A particle in a wavy disc with the harmonics 3, 4 and 5

A hard wall follows (ρ cos t, ρ sin t), with ρ = 1 + 0.1 cos 3t − 0.05 cos 4t + 0.05 cos 5t. Bound the lowest eigenvalue λ of the continuum −∇² inside.

Bounds, including those on the sums u and v, are rounded outwards (lower ones down, upper ones up). Percentages come from the printed bounds.

The area is 1.0075π, so Faber–Krahn gives λ ≥ 5.740. In polar coordinates, these two sums solve −∇²ψ = k²ψ exactly, for k = 2.42 and 2.5:

u = J₀(2.42r) + 0.02 J₁(2.42r) cos θ − 0.01 J₂(2.42r) cos 2θ + 0.58 J₃(2.42r) cos 3θ − 0.87 J₄(2.42r) cos 4θ + 3.6 J₅(2.42r) cos 5θ − 2 J₆(2.42r) cos 6θ + 13 J₇(2.42r) cos 7θ − 160 J₈(2.42r) cos 8θ
v = J₀(2.5r) + 0.11 J₁(2.5r) cos θ − 0.08 J₂(2.5r) cos 2θ + 0.62 J₃(2.5r) cos 3θ − 0.84 J₄(2.5r) cos 4θ + 2.9 J₅(2.5r) cos 5θ − 1.1 J₆(2.5r) cos 6θ + 9.6 J₇(2.5r) cos 7θ − 120 J₈(2.5r) cos 8θ

Along the part of the wall that symmetry doesn't repeat, with each term rounded to four decimals and left out if that gives zero:

t | r | u on the wall | v on the wall
0° | 1.100 | −0.1255 + 0.0091 − 0.0047 + 0.1432 − 0.0789 + 0.0927 − 0.0119 + 0.0153 − 0.0320 = 0.0073 | −0.1641 + 0.0469 − 0.0379 + 0.1633 − 0.0846 + 0.0860 − 0.0078 + 0.0139 − 0.0308 = −0.0151
15° | 1.059 | −0.0787 + 0.0093 − 0.0039 + 0.0936 − 0.0348 + 0.0203 − 0.0031 + 0.0120 = 0.0147 | −0.1185 + 0.0486 − 0.0322 + 0.1070 − 0.0374 + 0.0188 − 0.0028 + 0.0115 = −0.0050
30° | 0.982 | 0.0152 + 0.0091 − 0.0021 + 0.0270 − 0.0484 + 0.0064 − 0.0062 + 0.0067 = 0.0077 | −0.0254 + 0.0484 − 0.0176 + 0.0291 − 0.0451 + 0.0042 − 0.0057 + 0.0065 = −0.0056
45° | 0.944 | 0.0640 + 0.0077 − 0.0727 + 0.0472 − 0.0331 + 0.0039 − 0.0099 = 0.0071 | 0.0236 + 0.0411 − 0.0836 + 0.0510 − 0.0309 + 0.0036 − 0.0096 = −0.0048
60° | 0.950 | 0.0561 + 0.0054 + 0.0021 − 0.1043 + 0.0241 + 0.0241 − 0.0053 + 0.0029 + 0.0052 = 0.0103 | 0.0156 + 0.0289 + 0.0171 − 0.1200 + 0.0261 + 0.0225 − 0.0035 + 0.0027 + 0.0050 = −0.0056
75° | 0.953 | 0.0527 + 0.0028 + 0.0036 − 0.0742 − 0.0244 + 0.0471 − 0.0057 + 0.0053 = 0.0072 | 0.0122 + 0.0149 + 0.0297 − 0.0854 − 0.0263 + 0.0439 − 0.0052 + 0.0051 = −0.0111
90° | 0.950 | 0.0561 + 0.0041 − 0.0483 + 0.0053 − 0.0104 = 0.0068 | 0.0156 + 0.0342 − 0.0521 + 0.0035 − 0.0100 = −0.0088
105° | 0.997 | −0.0046 − 0.0027 + 0.0038 + 0.0823 − 0.0285 − 0.0579 + 0.0077 + 0.0076 = 0.0077 | −0.0452 − 0.0142 + 0.0308 + 0.0944 − 0.0307 − 0.0540 + 0.0071 + 0.0073 = −0.0045
120° | 1.100 | −0.1255 − 0.0045 + 0.0023 + 0.1432 + 0.0395 − 0.0463 − 0.0119 − 0.0076 + 0.0160 = 0.0052 | −0.1641 − 0.0234 + 0.0190 + 0.1633 + 0.0423 − 0.0430 − 0.0078 − 0.0070 + 0.0154 = −0.0053
135° | 1.156 | −0.1841 − 0.0058 + 0.1117 + 0.0926 + 0.0813 − 0.0149 − 0.0467 = 0.0341 | −0.2206 − 0.0295 + 0.1268 + 0.0989 + 0.0753 − 0.0136 − 0.0448 = −0.0075
150° | 1.068 | −0.0898 − 0.0082 − 0.0023 + 0.0359 + 0.0706 + 0.0102 + 0.0109 + 0.0128 = 0.0401 | −0.1294 − 0.0429 − 0.0187 + 0.0385 + 0.0656 + 0.0067 + 0.0100 + 0.0123 = −0.0579
165° | 0.891 | 0.1344 − 0.0109 − 0.0033 − 0.0635 − 0.0193 − 0.0093 + 0.0010 + 0.0032 = 0.0323 | 0.0946 − 0.0586 − 0.0278 − 0.0733 − 0.0209 − 0.0087 + 0.0009 + 0.0031 = −0.0907
180° | 0.800 | 0.2609 − 0.0116 − 0.0034 − 0.0690 − 0.0263 − 0.0218 − 0.0020 − 0.0018 − 0.0028 = 0.1222 | 0.2239 − 0.0634 − 0.0282 − 0.0799 − 0.0286 − 0.0204 − 0.0013 − 0.0017 − 0.0027 = −0.0023

A fine grid with a bound on the second derivative proves u ≥ 0.0045 and v ≤ −0.0022 on the whole wall. As v(0) = 1, a nodal domain of v lies inside, so λ ≤ 2.5² = 6.25. If u were negative somewhere inside, that nodal domain would have the level 2.42², and so by Faber–Krahn an area of at least 0.9874π. For r ≤ 0.15, |Jₘ(x)| ≤ (x/2)ᵐ/m! gives u ≥ J₀(0.363) − 0.005 > 0. The remaining area 0.985π is too small. So u is positive, and by Barta λ ≥ 2.42² = 5.8564. Linear programs for the coefficients, which must leave a margin for the gaps in the grid, give:

highest order | lower | upper | gap/upper | time
0 | 4.32 | 9.04 | 52% | 0.2 s
1 | 4.50 | 7.36 | 39% | 0.4 s
2 | 4.77 | 7.19 | 34% | 0.4 s
4 | 5.40 | 6.63 | 19% | 0.5 s
7 | 5.79 | 6.34 | 8.7% | 0.8 s
11 | 5.95 | 6.17 | 3.6% | 1.1 s
17 | 6.015 | 6.112 | 1.6% | 1.6 s

The best lower bound, 6.015, beats Faber–Krahn by 4.8%.